Zero-point isotope shift between ¹³⁰Te³²S and ¹³⁰Te³⁴S

The ³Σ⁻ state of ¹³⁰Te³²S, not rotating and with electron spin ignored, is modelled in cm⁻¹ on the whole line by

H = −1.47831 d²/dx² + V, V = 37360y² + 1400y³ + 2300y⁴ − 800y⁵, y = 1 − e⁻ˣ < 1.

Here x = 1.5(r − 2.245) for a bond length r in Å, and the reduced mass 25.6574 u gives the kinetic coefficient K = 1.47831. V was fitted to B3LYP/def2-TZVPP energies from 2.05 to 2.53 Å (rms error 1 cm⁻¹ about its unrounded minimum) and made to keep a single well outside that range; the rounded numbers define H.

For ¹³⁰Te³⁴S (reduced mass 26.927 u) V is the same and K = 1.40861. With E(K) the lowest eigenvalue, bound Δ = E(1.47831) − E(1.40861), and the rms spread of r in ¹³⁰Te³²S. All claims are about this model, not about experiment.

Bounds, including derived ones and any figure marked "at least", are rounded outwards (lower ones down, upper ones up). Percentages of Δ come from the printed bounds, and ⟨V⟩ is the printed upper bound less the kinetic energy.

Sturm's theorem gives V ≥ 37187(y + 8×10⁻⁵)² − 0.05, a Morse curve, so at each K used below

E(K) ≥ 1.00008√(37187K) − K/4 − 0.05.

This is 234.064 for ¹³⁰Te³²S and 228.487 for ¹³⁰Te³⁴S. The state exp(−px − be⁻ˣ) has kinetic energy Kp/2. For ¹³⁰Te³²S, p = 158.53 and b = 159 give 117.178242 and ⟨V⟩ ≈ 117.543042, so E ≤ 234.721284, with energy variance 0.3459. For ¹³⁰Te³⁴S, p = 162.53 and b = 163 give 114.470692 and ⟨V⟩ ≈ 114.657143, so E ≤ 229.127835, with energy variance 0.3407. From V ≥ 37000y², the next levels are at least 698.2 and 681.7. Temple's inequality subtracts 0.3459/463.48 and 0.3407/452.57, leaving the lower bounds 234.720537 and 229.127081.

Subtracting gives 4.9 ≤ Δ ≤ 6.3 with the Morse bound. But H is linear in K, so E(K) is concave, and the slope Δ/0.0697 lies between those of chords reaching a distance h further out on either side, to fictitious masses. Errors in E are then multiplied by 0.0697/h, while curvature costs more as h grows. With h = 0.2, the Morse formula gives E(1.67831) ≥ 249.372 and E(1.20861) ≥ 211.666, so

(249.372 − 234.721284)/0.2 ≤ Δ/0.0697 ≤ (229.127835 − 211.666)/0.2, or 5.10 ≤ Δ ≤ 6.09.

The table repeats this with three grades of bound on E, each also calculated at the fictitious masses. The last multiplies the trial state by a sextic in y (7 ms per mass), which gives [234.7210194, 234.7210195] and [229.1275769, 229.1275770] for the two real ones.

Δ from | Morse | Temple | Temple, 7 functions
subtraction | [4.9, 6.3] | [5.5927, 5.5943] | [5.5934424, 5.5934426]
h = 0.7 | [4.9, 6.7] | [4.9, 6.7] | [4.9, 6.7]
h = 0.2 | [5.10, 6.09] | [5.35, 5.88] | [5.35, 5.88]
h = 0.06 | [4.6, 6.5] | [5.47, 5.73] | [5.47, 5.73]
h = 0.01 | [0.9, 10.2] | [5.51, 5.68] | [5.51, 5.68]
h = 0.003 | [−10, 21] | [5.50, 5.69] | [5.52, 5.67]

With the Morse bound, chords at h = 0.2 narrow the width from 25% of Δ to 18%. With Temple's, subtraction (0.029% of Δ) beats the best chords (3.0%, at h = 0.01). With 7 functions, subtraction (3.6×10⁻⁶% of Δ) beats the best chords (2.7%, at h = 0.003). The table's best ends give 5.5934424 ≤ Δ ≤ 5.5934426 cm⁻¹. The harmonic rule √37360·(√1.47831 − √1.40861) = 5.60706 is too high by at least 0.013; less the Morse term 0.0697/4 it is 5.58964, too low by at least 0.0038.

The slope dE/dK is ⟨−d²/dx²⟩. Chords to K = 1.47831 ± 0.001, with 11 functions, put it between 79.277 and 79.305, so Heisenberg's inequality gives Var x ≥ 1/(4·79.305). In the other direction, the sum rule Σₙ(Eₙ − E₀)|x₀ₙ|² = 1.47831 gives Var x ≤ 1.47831/(E₁ − E₀). From V ≥ 37200(y + 0.0003)² − 1, E₂ ≥ 1162, and Lehmann's method with 10 functions proves E₁ − E₀ ≥ 467.491. Dividing by the scale 1.5 Å⁻¹, the rms spread of r in ¹³⁰Te³²S lies in [3.7430, 3.7490] pm. A grid solution has 3.7462 pm, with 0.29% of the sum rule beyond n = 1 (both uncertified). The harmonic value 3.73881 pm is too low by at least 0.0041 pm.

Gaps and ratios use the printed bounds unless stated. Intermediate decimals and uncertified values are each rounded from full precision.